Order of two Bloch levels at M in a simple cubic lattice with space group Pm3̄m

A particle in the infinite continuum has H = −∇² + V, with

V = 0.2 C₁ − 0.1 C₂
C₁ = cos x + cos y + cos z
C₂ = cos(x + y) + cos(x − y) + cyclic

Lengths are in units of a/2π and energies of (2πħ/a)²/2m, for a cube of side a. Reciprocal vectors G = (h, j, l) have integer entries, and |G|² = h² + j² + l².

At Bloch vector k = (1/2, 1/2, 0), sector A is even under (x, y, z) → (−x, y, z), (−y, −x, z) and (y, −x, −z). Sector B is even under (y, x, z), and odd under (−x, y, z) and (−x, y, −z). Bound their lowest levels, E_A and E_B, and Δ = E_B − E_A. “+ cyclic” adds the two images, under x → y → z → x, of all the terms before it in its sum.

Bounds are rounded outwards (lower ones down, upper ones up). Percentages, and bounds on Δ for this V, come from the printed numbers.

Term by term, V ≥ v = −(0.2×3 + 0.1×6) = −1.2.

Sector A has symmetrized waves of kinetic energy 0.5, 1.5, 2.5, …, of which 13 are needed.

function | kinetic energy t | mean square
f₁ = cos(x/2) cos(y/2) | 0.5 | 1/4
f₂ = cos(x/2) cos(y/2) cos z | 1.5 | 1/8
f₃ = cos(3x/2) cos(y/2) + cos(x/2) cos(3y/2) | 2.5 | 1/2
f₄ = cos(3x/2) cos(y/2) cos z + cos(x/2) cos(3y/2) cos z | 3.5 | 1/4
f₅ = cos(3x/2) cos(3y/2) | 4.5 | 1/4
f₆ = cos(x/2) cos(y/2) cos 2z | 4.5 | 1/8
f₇ = cos(3x/2) cos(3y/2) cos z | 5.5 | 1/8
f₈ = cos(5x/2) cos(y/2) + cos(x/2) cos(5y/2) | 6.5 | 1/2
f₉ = cos(3x/2) cos(y/2) cos 2z + cos(x/2) cos(3y/2) cos 2z | 6.5 | 1/4
f₁₀ = cos(5x/2) cos(y/2) cos z + cos(x/2) cos(5y/2) cos z | 7.5 | 1/4
f₁₁ = cos(3x/2) cos(3y/2) cos 2z | 8.5 | 1/8
f₁₂ = cos(5x/2) cos(3y/2) cos z + cos(3x/2) cos(5y/2) cos z | 9.5 | 1/4
f₁₃ = cos(5x/2) cos(y/2) cos 2z + cos(x/2) cos(5y/2) cos 2z | 10.5 | 1/4

C₁f₁ = f₁ + f₂ + (1/2) f₃
C₂f₁ = (1/2) f₁ + 2 f₂ + (1/2) f₃ + f₄ + (1/2) f₅
Vf₁ = 0.15 f₁ + 0.05 f₃ − 0.1 f₄ − 0.05 f₅
C₁f₄ = f₂ + (1/2) f₃ + (1/2) f₄ + f₇ + (1/2) f₉ + (1/2) f₁₀
C₂f₄ = f₁ + f₂ + (1/2) f₃ + (1/2) f₄ + f₅ + f₆ + (1/2) f₈ + (1/2) f₉ + (1/2) f₁₀ + f₁₁ + (1/2) f₁₂ + (1/2) f₁₃
Vf₄ = −0.1 f₁ + 0.1 f₂ + 0.05 f₃ + 0.05 f₄ − 0.1 f₅ − 0.1 f₆ + 0.2 f₇ − 0.05 f₈ + 0.05 f₉ + 0.05 f₁₀ − 0.1 f₁₁ − 0.05 f₁₂ − 0.05 f₁₃

So f₁ has energy θ = 0.5 + 0.15 = 0.65, and squared couplings (after normalization) w₃ = 0.05²×2 = 0.005, w₄ = 0.1² = 0.01 and w₅ = 0.05² = 0.0025. Orthogonal to f₁ and f₄, H ≥ t + v ≥ 1.5 − 1.2 = 0.3. So E = 0.298 is a lower bound if the Schur complement of H − E on f₁ and f₄ is nonnegative. Each other function lowers that by at most the product of its couplings over t + v − E, which leaves 1/4 × [[a, b], [b, c]], with
a = 0.352 − 0.005/1.002 − 0.0025/3.002 ≥ 0.3461
c = 3.252 − 0.005/0.002 − 0.005/1.002 − 0.015/3.002 − 0.02/4.002 − 0.0075/5.002 − 0.0025/6.002 − 0.005/7.002 − 0.0025/8.002 − 0.0025/9.002 ≥ 0.7337
|b| = |−0.1 − 0.005/1.002 − 0.005/3.002| ≤ 0.1067
As a > 0 and ac ≥ b², E_A ≥ 0.298. From above, f₁ + u f₄ has energy (0.65 − 0.2 u + 3.55 u²)/(1 + u²), and u = 0.034 gives E_A ≤ 0.647.

Sector B starts at t = 0.5, 1.5, 2.5, …, of which eight are needed.

function | t | mean square
g₁ = sin(x/2) sin(y/2) | 0.5 | 1/4
g₂ = sin(x/2) sin(y/2) cos z | 1.5 | 1/8
g₃ = sin(3x/2) sin(y/2) + sin(x/2) sin(3y/2) | 2.5 | 1/2
g₄ = sin(3x/2) sin(y/2) cos z + sin(x/2) sin(3y/2) cos z | 3.5 | 1/4
g₅ = sin(3x/2) sin(3y/2) | 4.5 | 1/4
g₆ = sin(x/2) sin(y/2) cos 2z | 4.5 | 1/8
g₇ = sin(3x/2) sin(3y/2) cos z | 5.5 | 1/8
g₈ = sin(3x/2) sin(y/2) cos 2z + sin(x/2) sin(3y/2) cos 2z | 6.5 | 1/4

C₁g₁ = −g₁ + g₂ + (1/2) g₃
C₂g₁ = (1/2) g₁ − 2 g₂ − (1/2) g₃ + g₄ + (1/2) g₅
Vg₁ = −0.25 g₁ + 0.4 g₂ + 0.15 g₃ − 0.1 g₄ − 0.05 g₅
C₁g₂ = (1/2) g₁ − g₂ + (1/2) g₄ + (1/2) g₆
C₂g₂ = −g₁ + (1/2) g₂ + (1/2) g₃ − (1/2) g₄ − g₆ + (1/2) g₇ + (1/2) g₈
Vg₂ = 0.2 g₁ − 0.25 g₂ − 0.05 g₃ + 0.15 g₄ + 0.2 g₆ − 0.05 g₇ − 0.05 g₈

Here θ = 0.5 − 0.25 = 0.25, and w₂ = 0.4²/2 = 0.08, w₃ = 0.15²×2 = 0.045, w₄ = 0.1² = 0.01 and w₅ = 0.05² = 0.0025. Keeping g₁ and g₂, with E = 0.117 below 2.5 − 1.2:
a = 0.133 − 0.045/1.183 − 0.01/2.183 − 0.0025/3.183 ≥ 0.0895
c = 0.5665 − 0.005/1.183 − 0.0225/2.183 − 0.02/3.183 − 0.00125/4.183 − 0.0025/5.183 ≥ 0.5449
|b| = |0.2 + 0.015/1.183 + 0.015/2.183| ≤ 0.2196
As a > 0 and ac ≥ b², E_B ≥ 0.117. From above, g₁ + u g₂ has energy (0.25 + 0.4 u + 0.625 u²)/(1 + 0.5 u²), and u = −0.37 gives E_B ≤ 0.176.

So far −0.53 ≤ Δ ≤ −0.122, which already puts B lower. Now let P project on a sector's n functions of least kinetic energy, listed above or not. Ritz's upper bound ignores the rest. Schur's lower bound keeps the couplings to them, but lowers V to −1.2 among them. Aronszajn's lowers W = V + 1.2 ≥ 0 to WP(PWP)⁻¹PW, and also bounds the second level, which Temple's inequality needs.

sector | n | Ritz (upper) | Schur | Aronszajn | Temple | (upper − best lower)/splitting | time
A | 1 | 0.65 | 0.29 | 0.29 | no bound | 72% | 4 ms
A | 3 | 0.6474 | 0.6397 | 0.6398 | 0.6334 | 1.5% | 3 ms
A | 7 | 0.642777 | 0.642757 | 0.642758 | 0.642669 | 0.0038% | 4 ms
A | 16 | 0.64276078 | 0.64276067 | 0.64276067 | 0.64275967 | 2.2×10⁻⁵% | 5 ms
B | 1 | 0.25 | −0.04 | 0.01 | −0.19 | 48% | 4 ms
B | 3 | 0.152 | 0.134 | 0.136 | 0.117 | 3.2% | 4 ms
B | 7 | 0.13982 | 0.13947 | 0.13948 | 0.13821 | 0.068% | 4 ms
B | 16 | 0.13951966 | 0.13951930 | 0.13951931 | 0.13951611 | 7.0×10⁻⁵% | 4 ms

Hence −0.50324147 ≤ Δ ≤ −0.50324101, and B is lower. Among all the levels at this k (uncertified), E_A is band 4 and E_B is band 1.

First-order perturbation theory gives Δ = −0.4. Second order gives 0.65 − 0.005/2 − 0.01/3 − 0.0025/4 ≈ 0.643542 for A, which is provably too high, by about 0.16% of |Δ|. For B it gives 0.25 − 0.08/1 − 0.045/2 − 0.01/3 − 0.0025/4 ≈ 0.143542, which is provably too high, by about 0.80% of |Δ|.

By Hellmann–Feynman, ⟨C⟩ is a level's slope in that term's amplitude. The means in the converged states are uncertified, and the last column is proved.

term | mean in f₁ | in state A | in g₁ | in state B | Δ without the term
C₁ | 1 | 0.93 | −1 | −1.54 | [−0.000001, 0.000001]
C₂ | 1/2 | 0.51 | 1/2 | 1.60 | [−0.400, −0.399]